Temple and Schur bounds for Fe₃ as a sulfide-bridged triangle

Sites 1, 2 are Fe²⁺ (s = 2); site 3 is Fe³⁺ (s = 5/2). H = Σ J Sᵢ·Sⱼ over 3 bonds (model values, cm⁻¹):
J = 300 on 2–3
J = 250 on 1–3
J = 100 on 1–2
Bound E(S), the lowest energy of total spin S, and find the ground state's spin.

Bounds are rounded outwards (lower ones down, upper ones up), and the squared elements w and the terms of Schur's sum are rounded up. Errors and differences come from the printed numbers.

With S(…) summing spins, H is H₀ = 100 S₁·S₂ + 250 S(1,2)·S₃ plus V = 50 S₂·S₃. If S(1,2) has spin a, H₀ has Kambe's levels ε = −75 a(a+1) + 125 S(S+1) − 1693.75. Also 50 S₂·S₃ ≥ −50×2×(5/2 + 1) = −350.

By Weyl, a sector's nth level is at least its nth ε − 350; ρ is this bound for n = 2. Its first Kambe state has ⟨H⟩ = η ≥ E, where each bond of V adds J × projection factors × the dot product of the groups it joins. V's squared elements w to other states follow from 6j symbols, and only nonzero ones are listed. Temple gives E ≥ η − Σw/(ρ − η) if η < ρ. The Schur complement gives E ≥ L if L < ρ and Σ w/(ε − 350 − L) ≤ η − L.

S = 3/2, 4 multiplets: a = 4 at ε = −2725, 3 at −2125, 2 at −1675, 1 at −1375.
  η = −2725 + 50×(1/2)×(−25/2) = −3037.5, and ρ = −2475.
  To a = 3 at −2125: w = 50²×135/112 < 3014
  Temple: E ≥ −3037.5 − 3014/562.5 ≥ −3042.86.
  Schur: L = −3042.81 works, as 3014/567.81 ≤ 5.309 ≤ 5.31.

S = 1/2, 2 multiplets: a = 3 at ε = −2500, 2 at −2050.
  η = −2500 + 50×(1/2)×(−10) = −2750, and ρ = −2400.
  To a = 2 at −2050: w = 50²×1 = 2500
  Temple: E ≥ −2750 − 2500/350 ≥ −2757.15.
  Schur: L = −2757.01 works, as 2500/357.01 ≤ 7.003 ≤ 7.01.

Diagonalization certifies −3041.8245 ≤ E(3/2) ≤ −3041.8244. Errors from that upper end, relative to η − E ≈ −3037.5 + 3041.8244 = 4.3244, with Schur and Ritz keeping the lowest Kambe states exactly:
  Weyl: ≥ −3075 (767%)
  Temple: ≥ −3042.86 (24%)
  1 state: ≥ −3042.81 (23%), ≤ −3037.5 (100%)
  2 states: ≥ −3041.8337 (0.22%), ≤ −3041.778 (1.1%)
  3 states: ≥ −3041.8245 (<0.01%), ≤ −3041.8240 (<0.01%)
Second-order perturbation theory, −3037.5 − 3014/600 ≈ −3042.52, is too low by 16% of η − E.

For other spins Weyl gives E(5/2) ≥ −2450 from a = 4, E(7/2) ≥ −1575 from a = 4, E(9/2) ≥ −450 from a = 4, and no less for the rest. So S = 3/2 is lowest, by between −2757.01 + 3041.8244 = 284.8144 and −2750 + 3041.8245 = 291.8245 cm⁻¹.